A one-dimensional cluster A₂BC with contact forces

The real line holds two bosons A of mass 1, one particle B of mass 1 and one particle C of mass 3. H = Σpᵢ²/2mᵢ + Σgᵢⱼδ(xᵢ − xⱼ) over six pairs (ħ = 1), where g(AA) = 2, g(AB) = −4, g(AC) = −3 and g(BC) = −4. Is A₂BC stable, and where is the bottom E of its spectrum?

Decimal bounds, including those on the margin of stability, are rounded outwards (lower ones down, upper ones up). Percentages come from the printed bounds.

A pair of reduced mass μ has the cusp exp(−κ|x|), with κ = −μg: κ(AA) = −2 × 1/2 = −1, κ(AB) = 4 × 1/2 = 2, κ(AC) = 3 × 3/4 = 9/4 and κ(BC) = 4 × 3/4 = 3. So AB is bound at −½ × 2 × 4 = −4, AC is bound at −½ × 9/4 × 3 = −27/8 and BC is bound at −½ × 3 × 4 = −6.

Hall–Post: the internal kinetic energy is the sum of the pairs' relative ones with weights (mᵢ + mⱼ)/6, and each weight divides that pair's energy. Dropping the AA repulsion leaves E ≥ −2 × 4/(1/3) − 2 × (27/8)/(2/3) − 6/(2/3) = −345/8 = −43.1250.

Barta: E is at least the least Hψ/ψ of any positive ψ. The product ψ of the six cusps cancels every δ, and decays in each gap at the rate a = Σκ of the pairs spanning it. With vᵢ = −∂ᵢ ln ψ/mᵢ, the six orderings up to reflection have
ordering | a | v | Hψ/ψ = −Σ½mv² | probability
AABC | 13/4, 17/2, 15/2 | −13/4, −21/4, 1, 5/2 | −169/32 − 441/32 − 1/2 − 75/8 = −463/16 | 0.1155
AACB | 13/4, 17/2, 7 | −13/4, −21/4, 1/2, 7 | −169/32 − 441/32 − 3/8 − 49/2 = −703/16 | 0.1237
ABAC | 13/4, 25/4, 15/2 | −13/4, −3, −5/4, 5/2 | −169/32 − 9/2 − 25/32 − 75/8 = −319/16 | 0.1571
ABCA | 13/4, 25/4, 13/4 | −13/4, −3, 1, 13/4 | −169/32 − 9/2 − 3/2 − 169/32 = −265/16 | 0.3625
ACAB | 13/4, 25/4, 7 | −13/4, −1, −3/4, 7 | −169/32 − 3/2 − 9/32 − 49/2 = −505/16 | 0.1683
BAAC | 7, 25/4, 15/2 | −7, 3/4, −5/4, 5/2 | −49/2 − 9/32 − 25/32 − 75/8 = −559/16 | 0.0729
The least value, in AACB, proves E ≥ −703/16 = −43.9375. The probabilities go as 1/Πa, and averaging with their unrounded values gives E ≤ −96703/3752 ≤ −25.7737.

The v need not be a gradient. Squaring ∂ᵢ + mᵢvᵢ proves E ≥ −max Σ½mv² whenever the separation speeds of two neighbours, before and after their exchange, add up to at least −2g: −4 for AA, 8 for AB, 6 for AC and 8 for BC. The optimum rounds to this, with v reversed and negated in mirror images.
ordering | v | Σ½mv²
AABC | −2.94, −4.94, −0.16, 2.68 | 27.31
AACB | −2.29, −4.29, 0.36, 5.52 | 27.2537
ABAC | −4.6, −3.36, −0.14, 2.71 | 27.25075
ABCA | −4.9, −2.85, 1.15, 4.3 | 27.295
ACAB | −3.46, −1.04, 0.31, 6.26 | 27.25005
BAAC | −6.09, 0.67, −1.33, 2.25 | 27.2467
In ABCA, for instance, AB has 2.05 + 5.95 = 8 with BACA, BC has 4 + 4 = 8 with ACBA and CA has 3.15 + 2.85 = 6 with ABAC. Hence E ≥ −27.31.

For an upper bound, let the rate in a gap depend freely on the two groups that it separates: a = 3.8 for A–ABC, 6.4 for B–A₂C, 7.7 for C–A₂B, 8.1 for A₂–BC and 6.8 for AB–AC.
ordering | probability, rounded to sum to 1 | v | Σ½mv² | contacts Σga
AABC | 0.1258 | −3.8, −4.3, 0.4, 77/30 | 26.43 | 7.6 − 32.4 − 30.8 = −55.6
AACB | 0.1514 | −3.8, −4.3, 17/30, 6.4 | 37.43 | 7.6 − 24.3 − 25.6 = −42.3
ABAC | 0.1498 | −3.8, −3, −0.9, 77/30 | 22.01 | −15.2 − 27.2 − 23.1 = −65.5
ABCA | 0.3037 | −3.8, −3, 1, 3.8 | 20.44 | −15.2 − 27.2 − 11.4 = −53.8
ACAB | 0.1803 | −3.8, −1, 0.4, 6.4 | 29.28 | −11.4 − 20.4 − 25.6 = −57.4
BAAC | 0.0890 | −6.4, −0.4, −0.9, 77/30 | 30.85 | −25.6 + 13.6 − 23.1 = −35.1
The unrounded entries give E ≤ −26.5051, and sums of 3, 8 and 24 such functions, with identical particles told apart and then symmetrized, give −26.6893, −26.7576 and −26.7755 (1.3 s).

Against E ≤ −26.7755, relative gaps are 61% for Hall–Post, 64% for Barta and 1.8% for the unrounded v, whose bound is −27.2697 (50 ms). Dropping the AA repulsion lowers that to −30.666. Uncertified, the optimum's multipliers (and the trial state) give probability 0.248 (0.279) to ABCA, 0.194 (0.189) to ACAB and 0.194 (0.168) to AACB, the trial state's three likeliest orderings, while ⟨δ⟩ is 1.37 (1.58) for AA, 2.87 (2.79) for AB, 3.01 (3.06) for AC and 4.06 (4.00) for BC.

The same bound on the fragments gives thresholds of at least −17.8766 for A + ABC, −59/8 for AB + AC, at least −7.2074 for C + A₂B, −6 for A₂ + BC and at least −5.3394 for B + A₂C. So A₂BC is stable, by at least 8.8989, or about 33% of |E|.